The spectral gap from a supersymmetric partner

(a) On the line let W = −(1/2)e^(−x) + 3/2 + 2e^x and H₋ = −d²/dx² + W² − W′. Bound the gap Δ above its ground state.
(b) As in (a), with W = −e^(−x) + 3/2 + 2e^x.
(c) As in (a), with W = −3e^(−x) + 3/2 + 2e^x.

Bounds are rounded outwards (lower ones down, upper ones up). Percentages come from the rounded numbers as printed.

(a) With Q = d/dx + W, H₋ = Q†Q annihilates the normalizable exp(−∫W). QQ† has the same spectrum without that zero, so Δ is the lowest level of H = QQ† = −d²/dx² + V, with V = W² + W′. Put y = e^(−x) > 0, so that y′ = −y and V = y²/4 − y + 1/4 + 8/y + 4/y².

As H = H₋ + 2W′ and
  y(2W′ − 4) = y² − 4y + 4 = (y − 2)² ≥ 0
the Bakry–Émery bound is Δ ≥ 4.

For real w(x), integrating ‖ψ′ + wψ‖² by parts gives H = A†A + U, with A = d/dx + w and U = V + w′ − w². As A†A ≥ 0, Δ ≥ inf U, and a number lies under U if the difference can be written with no negative term.

With w = by + a, U = (1/4 − b²)y² − (2ab + b + 1)y + 1/4 − a² + 8/y + 4/y², and inf U is largest near a = 1.57 and b = −0.500. For w = 3/2 − y/2,
  w′ = y/2 and w² = y²/4 − 3y/2 + 9/4
  U = y − 2 + 8/y + 4/y²
  y²(U − 81/20) = y³ − 121y²/20 + 8y + 4 = (y − 16/5)²(y + 7/20) + 52/125 ≥ 0
so Δ ≥ 81/20 = 4.05.

With w = ky + b + a/y, U = (1/4 − k²)y² − (2bk + k + 1)y − 2ak − b² + 1/4 + (−2ab + a + 8)/y + (4 − a²)/y², and inf U is largest near a = 2.00, b = 1.04 and k = −0.500. For w = −y/2 + 1 + 2/y,
  w′ = y/2 + 2/y and w² = y²/4 − y − 1 + 4/y + 4/y²
  U = y/2 + 5/4 + 6/y
  y(U − 47/10) = y²/2 − 69y/20 + 6 = (1/2)(y − 69/20)² + 39/800 ≥ 0
so Δ ≥ 47/10 = 4.7.

No orthogonality is needed for an upper bound on the partner. Take ψ = φ = y^(11/4) e^(−3y/4), so that ψ′/φ = 3y/4 − 11/4. Averaging over the normalized φ², ⟨yⁿ⁺¹⟩/⟨yⁿ⟩ = (2n + 11)/3, so ⟨1/y²⟩ = 1/7, ⟨1/y⟩ = 1/3, ⟨y⟩ = 11/3 and ⟨y²⟩ = 143/9. Then
  kinetic = ⟨9y²/16 − 33y/8 + 121/16⟩ = 143/16 − 121/8 + 121/16 = 11/8
  potential = ⟨y²/4 − y + 1/4 + 8/y + 4/y²⟩ = 143/36 − 11/3 + 1/4 + 8/3 + 4/7 = 239/63
and Δ ≤ 11/8 + 239/63 = 2605/504 < 5.17.

So 4.70 ≤ Δ ≤ 5.17, a gap of 9.2% of Δ itself. Numerically (uncertified) Δ ≈ 5.082. On the same scale the lower bounds 4.00, 4.05 and 4.70 miss it by 21%, 20% and 7.5%, and the upper by 1.7%.

(b) Put y = e^(−x) > 0, so that y′ = −y and V = y² − 2y − 7/4 + 8/y + 4/y².

As H = H₋ + 2W′ and
  y(2W′ − 45/8) = 2y² − 45y/8 + 4 = 2(y − 45/32)² + 23/512 ≥ 0
the Bakry–Émery bound is Δ ≥ 45/8 > 5.62.

With w = ky + b + a/y, U = (1 − k²)y² − (2bk + k + 2)y − 2ak − b² − 7/4 + (−2ab + a + 8)/y + (4 − a²)/y², and inf U is largest near a = 2.00, b = 1.13 and k = −1.00. For w = −y + 6/5 + 2/y,
  w′ = y + 2/y and w² = y² − 12y/5 − 64/25 + 24/(5y) + 4/y²
  U = 7y/5 + 81/100 + 26/(5y)
  y(U − 31/5) = 7y²/5 − 539y/100 + 26/5 = (7/5)(y − 77/40)² + 97/8000 ≥ 0
so Δ ≥ 31/5 = 6.2.

Take ψ = φ = y^(11/3) e^(−5y/3), so that ψ′/φ = 5y/3 − 11/3. Averaging over the normalized φ², ⟨yⁿ⁺¹⟩/⟨yⁿ⟩ = (3n + 22)/10, so ⟨1/y²⟩ = 25/76, ⟨1/y⟩ = 10/19, ⟨y⟩ = 11/5 and ⟨y²⟩ = 11/2. Then
  kinetic = ⟨25y²/9 − 110y/9 + 121/9⟩ = 275/18 − 242/9 + 121/9 = 11/6
  potential = ⟨y² − 2y − 7/4 + 8/y + 4/y²⟩ = 11/2 − 22/5 − 7/4 + 80/19 + 25/19 = 1853/380
and Δ ≤ 11/6 + 1853/380 = 7649/1140 < 6.71.

So 6.20 ≤ Δ ≤ 6.71, a gap of 7.7% of Δ itself. Numerically (uncertified) Δ ≈ 6.628. On the same scale the lower bounds 5.62 and 6.20 miss it by 15% and 6.5%, and the upper by 1.2%.

(c) Put y = e^(−x) > 0, so that y′ = −y and V = 9y² − 6y − 39/4 + 8/y + 4/y².

As H = H₋ + 2W′ and
  y(2W′ − 39/4) = 6y² − 39y/4 + 4 = 6(y − 13/16)² + 5/128 ≥ 0
the Bakry–Émery bound is Δ ≥ 39/4 = 9.75.

With w = ky + b + a/y, U = (9 − k²)y² − (2bk + k + 6)y − 2ak − b² − 39/4 + (−2ab + a + 8)/y + (4 − a²)/y², and inf U is largest near a = 2.00, b = 1.25 and k = −3.00. For w = −3y + 4/3 + 2/y,
  w′ = 3y + 2/y and w² = 9y² − 8y − 92/9 + 16/(3y) + 4/y²
  U = 5y + 17/36 + 14/(3y)
  y(U − 81/8) = 5y² − 695y/72 + 14/3 = 5(y − 139/144)² + 163/20736 ≥ 0
so Δ ≥ 81/8 > 10.12.

Take ψ = φ = y^(11/2) e^(−5y), so that ψ′/φ = 5y − 11/2. Averaging over the normalized φ², ⟨yⁿ⁺¹⟩/⟨yⁿ⟩ = (n + 11)/10, so ⟨1/y²⟩ = 10/9, ⟨1/y⟩ = 1, ⟨y⟩ = 11/10 and ⟨y²⟩ = 33/25. Then
  kinetic = ⟨25y² − 55y + 121/4⟩ = 33 − 121/2 + 121/4 = 11/4
  potential = ⟨9y² − 6y − 39/4 + 8/y + 4/y²⟩ = 297/25 − 33/5 − 39/4 + 8 + 40/9 = 7177/900
and Δ ≤ 11/4 + 7177/900 = 2413/225 < 10.73.

So 10.12 ≤ Δ ≤ 10.73, a gap of 5.7% of Δ itself. Numerically (uncertified) Δ ≈ 10.617. On the same scale the lower bounds 9.75 and 10.12 miss it by 8.2% and 4.7%, and the upper by 1.1%.